A sum of squares for the transverse-field Ising model on a graph of six sites and 13 bonds

Each site has a spin ½ with Pauli matrices X, Y, Z, and a string is a product of these. Enclose the lowest eigenvalue E₀ of
  (a) H = 2Z₁Z₂ + 3Z₁Z₃ + 3Z₁Z₄ + 3Z₁Z₅ + 3Z₂Z₃ + 3Z₂Z₄ + 3Z₂Z₅ + 2Z₃Z₄ + 2Z₃Z₅ + 2Z₃Z₆ + 2Z₄Z₅ + 2Z₄Z₆ + 2Z₅Z₆ − 4X₁ − 4X₂ − 4X₃ − 4X₄ − 4X₅ − 4X₆
  (b) H = 2Z₁Z₂ + 2Z₁Z₃ + 2Z₁Z₄ + 2Z₁Z₅ + 2Z₂Z₃ + 2Z₂Z₄ + 2Z₂Z₅ + 2Z₃Z₄ + 2Z₃Z₅ + 2Z₃Z₆ + 2Z₄Z₅ + 2Z₄Z₆ + 2Z₅Z₆ − X₁ − X₂ − X₃ − X₄ − X₅ − X₆

Bounds are rounded outwards (lower ones down, upper ones up). Unless stated otherwise, percentages come from the rounded numbers as printed.

(a) Giving each term its own lowest eigenvalue, E₀ ≥ −56. The aim is to write the energy as a constant plus squares A†A, whose means cannot be negative. H is unchanged by the site permutations (3 4 5), (1 2) and (3 4). Average the ground state over the group that these generate, and write ≃ between operators that then have equal means. Then H ≃ 2Z₁Z₂ + 18Z₁Z₃ + 6Z₃Z₄ + 6Z₃Z₆ − 8X₁ − 12X₃ − 4X₆. In A†A, two strings with real coefficients leave a cross term only if they commute, and a relative factor i reverses that. Take
  A₁ = 10 + 3Z₃Z₆ − 9X₃ + 3iY₁Z₃ + 3iZ₂Y₃ + Z₂Z₆
    A₁†A₁ = 209 + 60Z₃Z₆ − 180X₃ + 20Z₂Z₆ + 60Z₂Z₃ − 54Y₁Y₃ ≃ 209 + 60Z₃Z₆ − 180X₃ + 20Z₁Z₆ + 60Z₁Z₃ − 54Y₁Y₃
  A₂ = 5 + Z₃Z₆ + Z₄Z₆ + Z₅Z₆ − 4X₆ − Z₁Z₆
    A₂² = 45 + 10Z₃Z₆ + 10Z₄Z₆ + 10Z₅Z₆ − 40X₆ − 10Z₁Z₆ + 2Z₃Z₄ + 2Z₃Z₅ − 2Z₁Z₃ + 2Z₄Z₅ − 2Z₁Z₄ − 2Z₁Z₅ ≃ 45 + 30Z₃Z₆ − 40X₆ − 10Z₁Z₆ + 6Z₃Z₄ − 6Z₁Z₃
  A₃ = 10 + 2Z₁Z₂ + 6Z₂Z₃ + 3Z₂Z₄ + 4Z₂Z₅ − 7X₂ − 4iZ₂Y₃
    A₃†A₃ = 230 + 40Z₁Z₂ + 120Z₂Z₃ + 60Z₂Z₄ + 80Z₂Z₅ − 140X₂ + 24Z₁Z₃ + 12Z₁Z₄ + 16Z₁Z₅ + 36Z₃Z₄ + 48Z₃Z₅ − 48X₃ + 24Z₄Z₅ + 56Y₂Y₃ ≃ 230 + 40Z₁Z₂ + 312Z₁Z₃ − 140X₁ + 108Z₃Z₄ − 48X₃ + 56Y₁Y₃
Let W = A₁†A₁ + 2A₂² + A₃†A₃, and compare it with the energy term by term:
operator | coefficient in W | in 20H
Z₁Z₂ | 40 | 40
Z₁Z₃ | 60 + 2·(−6) + 312 = 360 | 360
Z₃Z₄ | 2·6 + 108 = 120 | 120
Z₃Z₆ | 60 + 2·30 = 120 | 120
X₁ | −140 | −160
X₃ | −180 − 48 = −228 | −240
X₆ | 2·(−40) = −80 | −80
Z₁Z₆ | 20 + 2·(−10) = 0 | 0
Y₁Y₃ | −54 + 56 = 2 | 0
1 | 209 + 2·45 + 230 = 529 | 0
So 20H ≃ W − 529 − 20X₁ − 12X₃ − 2Y₁Y₃. As ⟨W⟩ ≥ 0 and no string's mean exceeds 1 in size, E₀ ≥ (−529 − 20 − 12 − 2)/20 = −28.15.

For an upper bound, start from the state with X₁ = X₂ = X₃ = X₄ = X₅ = X₆ = 1. With c = cos θ and s = sin θ, U = exp(iθG/2) has U†PU = cP + i·sPG if P anticommutes with G. Apply U in turn for
  G = Y₂Z₃, c₁ = 12/13, s₁ = −5/13
  G = Z₁Y₃, c₂ = 24/25, s₂ = −7/25
  G = Y₁Z₅, c₃ = 24/25, s₃ = −7/25
  G = Y₂Z₄, c₄ = 24/25, s₄ = −7/25
Only products of the fixed strings have nonzero means in the starting state, so ⟨Z₁Z₂⟩ = ⟨Z₁Z₄⟩ = ⟨Z₂Z₅⟩ = ⟨Z₃Z₄⟩ = ⟨Z₃Z₅⟩ = ⟨Z₃Z₆⟩ = ⟨Z₄Z₅⟩ = ⟨Z₄Z₆⟩ = ⟨Z₅Z₆⟩ = 0, ⟨Z₁Z₃⟩ = c₁s₂c₃ = −2016/8125, ⟨Z₁Z₅⟩ = c₂s₃ = −168/625, ⟨Z₂Z₃⟩ = s₁c₂c₄ = −576/1625, ⟨Z₂Z₄⟩ = c₁s₄ = −84/325, ⟨X₁⟩ = c₂c₃ = 576/625, ⟨X₂⟩ = c₁c₄ = 288/325, ⟨X₃⟩ = c₁c₂ = 288/325, ⟨X₄⟩ = c₄ = 24/25, ⟨X₅⟩ = c₃ = 24/25, ⟨X₆⟩ = 1. This gives ⟨H⟩ = 3·(−2016/8125) + 3·(−168/625) + 3·(−576/1625) + 3·(−84/325) − 4·(576/625) − 4·(288/325) − 4·(288/325) − 4·(24/25) − 4·(24/25) − 4 ≤ −25.8451.

Hence −28.15 ≤ E₀ ≤ −25.8451, a gap of 8.9% of the trial energy's depth below the spectrum's mean (at 0). Numerically (uncertified) E₀ ≈ −27.3108, so the upper bound has 64% of the slack. Of the unrounded lower bound's slack in the ground state, in shares rounded to add up, the squares in turn hold 29%, 11%, 26%, and the leftover terms 34%.

(b) Term by term, E₀ ≥ −32. Average as before. Then H ≃ 2Z₁Z₂ + 12Z₁Z₃ + 6Z₃Z₄ + 6Z₃Z₆ − 2X₁ − 3X₃ − X₆. Take
  A₁ = 9 − 3X₁ − 2X₆ + iY₁Z₂ + 2iZ₁Y₄ − 4Z₁Z₆ − 2Z₂Z₆
    A₁†A₁ = 119 − 54X₁ − 36X₆ − 72Z₁Z₆ − 36Z₂Z₆ + 12X₁X₆ + 22Z₁Z₂ − 12Y₁Y₄ + 4X₁Z₂Z₆ ≃ 119 − 54X₁ − 36X₆ − 108Z₁Z₆ + 12X₁X₆ + 22Z₁Z₂ − 12Y₁Y₃ + 4Z₁X₂Z₆
  A₂ = X₁ − 3X₆ + 2iZ₃Y₆
    A₂†A₂ = 14 − 6X₁X₆ + 12Z₃Z₆
  A₃ = 9 + 3Z₁Z₅ + 6Z₂Z₅ + 3Z₃Z₅ + 4Z₄Z₅ + 4Z₅Z₆ − 4X₅ − iY₂Z₅
    A₃†A₃ = 184 + 54Z₁Z₅ + 108Z₂Z₅ + 54Z₃Z₅ + 72Z₄Z₅ + 72Z₅Z₆ − 72X₅ + 36Z₁Z₂ + 18Z₁Z₃ + 24Z₁Z₄ + 24Z₁Z₆ + 36Z₂Z₃ + 48Z₂Z₄ + 48Z₂Z₆ − 12X₂ + 24Z₃Z₄ + 24Z₃Z₆ + 32Z₄Z₆ + 8Y₂Y₅ ≃ 184 + 288Z₁Z₃ + 150Z₃Z₄ + 128Z₃Z₆ − 72X₃ + 36Z₁Z₂ + 72Z₁Z₆ − 12X₁ + 8Y₁Y₃
Let W = 2A₁†A₁ + 4A₂†A₂ + 3A₃†A₃:
operator | in W | in 72H
Z₁Z₂ | 2·22 + 3·36 = 152 | 144
Z₁Z₃ | 3·288 = 864 | 864
Z₃Z₄ | 3·150 = 450 | 432
Z₃Z₆ | 4·12 + 3·128 = 432 | 432
X₁ | 2·(−54) + 3·(−12) = −144 | −144
X₃ | 3·(−72) = −216 | −216
X₆ | 2·(−36) = −72 | −72
Z₁Z₆ | 2·(−108) + 3·72 = 0 | 0
X₁X₆ | 2·12 + 4·(−6) = 0 | 0
Y₁Y₃ | 2·(−12) + 3·8 = 0 | 0
Z₁X₂Z₆ | 2·4 = 8 | 0
1 | 2·119 + 4·14 + 3·184 = 846 | 0
So 72H ≃ W − 846 − 8Z₁Z₂ − 18Z₃Z₄ − 8Z₁X₂Z₆. Thus E₀ ≥ (−846 − 8 − 18 − 8)/72 = −110/9 ≥ −12.2223.

For an upper bound, take these blocks side by side (unnormalized, with Z = 1 on ↑):
  |↑↓↑⟩ + |↑↓↓⟩ + |↓↑↑⟩ + |↓↑↓⟩ + 7|↓↓↑⟩ + 2|↓↓↓⟩ on sites 1, 2 and 4, with ⟨X₁⟩ = ⟨X₂⟩ = 6/19, ⟨Z₁⟩ = ⟨Z₂⟩ = −53/57, ⟨X₄⟩ = 32/57, ⟨Z₄⟩ = 15/19, ⟨Z₁Z₂⟩ = 49/57, ⟨Z₁Z₄⟩ = ⟨Z₂Z₄⟩ = −15/19
  4|↑↑↓⟩ + |↑↓↓⟩ + |↓↑↓⟩ on sites 3, 5 and 6, with ⟨X₃⟩ = ⟨X₅⟩ = 4/9, ⟨Z₃⟩ = ⟨Z₅⟩ = 8/9, ⟨X₆⟩ = 0, ⟨Z₆⟩ = −1, ⟨Z₃Z₅⟩ = 7/9, ⟨Z₃Z₆⟩ = ⟨Z₅Z₆⟩ = −8/9
A term's mean is the product of its parts' means in the blocks. This gives ⟨H⟩ = 2·(49/57) + 2·(−53/57)·(8/9) + 2·(−15/19) + 2·(−53/57)·(8/9) + 2·(−53/57)·(8/9) + 2·(−15/19) + 2·(−53/57)·(8/9) + 2·(8/9)·(15/19) + 2·(7/9) + 2·(−8/9) + 2·(15/19)·(8/9) + 2·(15/19)·(−1) + 2·(−8/9) − 6/19 − 6/19 − 4/9 − 32/57 − 4/9 = −5594/513 ≤ −10.9044.

Hence −12.2223 ≤ E₀ ≤ −10.9044, a gap of 12% of the trial energy's depth below the spectrum's mean (at 0). Numerically E₀ ≈ −11.1797, so the lower bound has 79% of the slack. The squares hold 36%, 17%, 30%, and the leftover terms 17%.